Heat-bath dynamics of sequences of 4 letters with forbidden neighbours

Each site of an infinite chain holds one of a, b, c, d. There may be no string cd, dc or dd. A configuration's weight has a factor 2 for each a, 3 for each c and 2 for each d. At rate 1 each site is redrawn given all the others. Bound the generator's gap Δ in equilibrium.

All bounds are rounded outwards (lower ones down, upper ones up). The percentage width comes from the printed bounds, as does the percentage after “at least”, which is rounded down.

Minus the generator is H = Σhᵢ, with projectors hᵢ = 1 − (conditional average over site i). In each context, with a dot for that site, the odds of a:b:c:d are
2:1:3:2 in a·a a·b b·a b·b
2:1:3:0 in a·c b·c c·a c·b c·c
2:1:0:0 in a·d b·d c·d d·a d·b d·c d·d
The moves connect all fillings of 2 or more sites, so only constants are invariant.

Path coupling gives Δ ≥ κ if a one-site difference between two copies always heals faster, by κ, than it spreads. The same update rule extends to forbidden configurations, so the copies may pass through those. The difference heals at rate 1, and spreads at the total variation by which it shifts a neighbour's law. When the site beyond is a, b, c, d, that is:
difference | either side | worst total
a/b | 0, 0, 0, 0 | 0
a/c | 1/4, 1/4, 0, 0 | 1/2
a/d | 5/8, 5/8, 1/2, 0 | 5/4
b/c | 1/4, 1/4, 0, 0 | 1/2
b/d | 5/8, 5/8, 1/2, 0 | 5/4
c/d | 1/2, 1/2, 1/2, 0 | 1
So κ = 1 − 5/4 = −1/4, which fails.

On 2 free sites (in parentheses) between fixed ones, the slowest blocks of H are
a(13 fillings, from aa)a (and 3 more with this spectrum): eigenvalues 0, (15 − √33)/16, (17 − √33)/16, 1 (×2), (15 + √33)/16, …
a(11 fillings, from aa)c (and 3 more with this spectrum): characteristic polynomial x(x − 1)³(x − 2)⁵(8x² − 16x + 7), eigenvalues 0, (4 − √2)/4, 1 (×3), (4 + √2)/4, 2 (×5)
a(aa,ab,ba,bb,ca,cb,da,db)d (and 3 more with this spectrum): [[26,−8,−3,0,−9,0,−6,0], [−16,34,0,−3,0,−9,0,−6], [−6,0,29,−8,−9,0,−6,0], [0,−6,−16,37,0,−9,0,−6], [−6,0,−3,0,23,−8,−6,0], [0,−6,0,−3,−16,31,0,−6], [−6,0,−3,0,−9,0,26,−8], [0,−6,0,−3,0,−9,−16,34]]/24, eigenvalues 0, 1 (×4), 2 (×3)
c(aa,ab,ac,ba,bb,bc,ca,cb,cc)c: [[8,−1,−3,−1,0,0,−3,0,0], [−2,9,−3,0,−1,0,0,−3,0], [−2,−1,7,0,0,−1,0,0,−3], [−2,0,0,9,−1,−3,−3,0,0], [0,−2,0,−2,10,−3,0,−3,0], [0,0,−2,−2,−1,8,0,0,−3], [−2,0,0,−1,0,0,7,−1,−3], [0,−2,0,0,−1,0,−2,8,−3], [0,0,−2,0,0,−1,−2,−1,6]]/6, eigenvalues 0, 1 (×4), 2 (×4)

A short certificate, checked exactly, is M = {h₁,h₂} + ΣᵢΣ_P aᵢ(P) Pᵢ ≥ 0, where h = ΣP, with one projector P for each context:
context | a₁, a₂ | 1 − Σa
a·a, b·b, c·c | 0.39, 0.4 | 0.21
a·b, b·a, c·d, d·c, d·d | 0.4, 0.39 | 0.21
a·c | 0.55, 0.24 | 0.21
a·d, b·d | 0.2, 0.59 | 0.21
b·c | 0.54, 0.25 | 0.21
c·a, c·b | 0.25, 0.54 | 0.21
d·a, d·b | 0.6, 0.19 | 0.21
The anticommutators have total weight 1 at distance 1, as in H², and farther terms commute and have products ≥ 0. So the translates of M add up to at most H² − 0.21H, and Δ ≥ 0.21.

The transfer matrix on a, b, c, d is [[2,1,3,2], [2,1,3,2], [2,1,3,0], [2,1,0,0]]. From x(x³ − 6x² − 6x + 18) = 0 its top eigenvalue is 6.497, with left vector (1, 0.5000, 1.287, 0.4617) and right (1, 1, 0.8579, 0.4617). Unrounded, these give P(aa) = 0.109, P(ab) = 0.0546, P(ac) = 0.141, P(ad) = 0.0505, P(ba) = 0.0546, P(bb) = 0.0273, P(bc) = 0.0703, P(bd) = 0.0252, P(ca) = 0.141, P(cb) = 0.0703, P(cc) = 0.181, P(da) = 0.0505, P(db) = 0.0252, which add up to 1 before rounding.

Upper bounds. A test function Σₓe^(ikx)uₓ gives Δ ≤ f/S, its Dirichlet form over its variance, per site. Below, [w] is 1 where the string w occurs and 0 elsewhere. For u = [a] − [d] at k = π, f sums probability × rate × |change|² over one direction of each move that contributes: (d→a) 0.075684 × 1/4 × 4; (d→b) 0.075684 × 1/8 × 1; (d→c) 0.075684 × 3/8 × 1; a(b→a)a 0.016819 × 1/4 × 1; a(b→a)b 0.0084094 × 1/4 × 1; a(b→a)c 0.021642 × 1/3 × 1; a(b→a)d 0.0077660 × 2/3 × 1; a(c→a)a 0.050456 × 1/4 × 1; a(c→a)b 0.025228 × 1/4 × 1; a(c→a)c 0.064926 × 1/3 × 1; b(b→a)a 0.0084094 × 1/4 × 1; b(b→a)b 0.0042047 × 1/4 × 1; b(b→a)c 0.010821 × 1/3 × 1; b(b→a)d 0.0038830 × 2/3 × 1; b(c→a)a 0.025228 × 1/4 × 1; b(c→a)b 0.012614 × 1/4 × 1; b(c→a)c 0.032463 × 1/3 × 1; c(b→a)a 0.021642 × 1/3 × 1; c(b→a)b 0.010821 × 1/3 × 1; c(b→a)c 0.027849 × 1/3 × 1; c(b→a)d 0.0099932 × 2/3 × 1; c(c→a) 0.18094 × 1/3 × 1; d(b→a) 0.025228 × 2/3 × 1. S is the Fourier sum of the covariances at all distances, and both come from unrounded values. The best few distinct bounds from each length of string, with k the best multiple of π/2 or π/3 for each u:
u | mean | covariance at distance 0, 1, … | k | S | f | Δ ≤
[d] | 0.0757 | 0.0700, −0.00573, 0.00503 | π | 0.09401 | 0.05676 | 0.604
[a] − [d] | 0.279 | 0.353, −0.0696, 0.0207 | π | 0.55088 | 0.30632 | 0.557
[b] − [d] | 0.102 | 0.243, −0.0335, 0.0107 | π | 0.3400 | 0.2174 | 0.640
[c] − [d] | 0.316 | 0.368, 0.0810, 0.0179 | 0 | 0.576 | 0.324 | 0.563
[ad] | 0.0505 | 0.0479, −0.00255, 0.00224 | π | 0.05860 | 0.05466 | 0.933
[cc] | 0.181 | 0.148, 0.0508, 0.00584 | 0 | 0.2679668 | 0.2644833 | 0.988
Optimizing u on 2, 3, 4, 5 sites (9, 32, 108, 370 parameters, 0.5 s) gives Δ ≤ 0.434, 0.4206, 0.4204, 0.4204 at k = π.

Lower bounds. Let εₘ be the least nonzero level of m consecutive terms with the worst fixed boundary. Terms more than 1 apart commute, so their products are ≥ 0, and ‖h‖ ≤ 1. Squaring the block and adding its translates, as Knabe did, then gives Δ ≥ (mεₘ − 1)/(m − 1). Gosset and Mozgunov's weights j(m + 1 − j) on the terms give (25/21)(ε₄ − 1/5) at m = 4. More flexibly, a semidefinite program makes Σᵢⱼhᵢhⱼ/(m − |i − j|) − γΣhᵢ/m + Y⊗1 − 1⊗Y ≥ 0 on the block, where Y acts on the excited states of m − 1 terms, within each class of strings that they connect. Over all translates Y cancels and only distant products are missing, so H² ≥ γH and Δ ≥ γ.
m | largest matrix | εₘ ≥ | that boundary | Knabe | Gosset–Mozgunov | unknowns in Y | γ | seconds
2 | 13 | 0.5784 | a…a | 0.1568 | 0.1568 | 46 | 0.213 | 0.05
3 | 45 | 0.5041 | a…a | 0.256 | 0.283 | 716 | 0.405 | 0.3
4 | 153 | 0.4807 | a…a | 0.3076 | 0.334 | 8971 | 0.4188 | 104

What mattered at m = 3. Each version of that inequality is limited by a worst block state (uncertified), whose products at distance 0, 1, … add up to about the best γ, in units of its energy. With Y = 0 it has 24, 52, 24% of its energy on successive terms (averaged over degenerate states), whereas Y forces equal shares.
version | % of its energy in the leading contexts | products by distance | γ
Y = 0 | a·a: 25, a·b: 17, b·a: 17, b·b: 10, the rest: 31 | 1.000, −0.747, 0.027 | 0.279
no products beyond distance 1 | a·a: 30, a·b: 15, b·a: 15, c·c: 10, the rest: 30 | 1.000, −0.786 | 0.214
full | a·a: 31, a·b: 16, b·a: 16, c·c: 9, the rest: 28 | 1.000, −0.626, 0.031 | 0.405

So 0.4188 ≤ Δ ≤ 0.4204, a width of 0.38% of the upper bound. The level ε₄ exceeds Δ by at least 14%.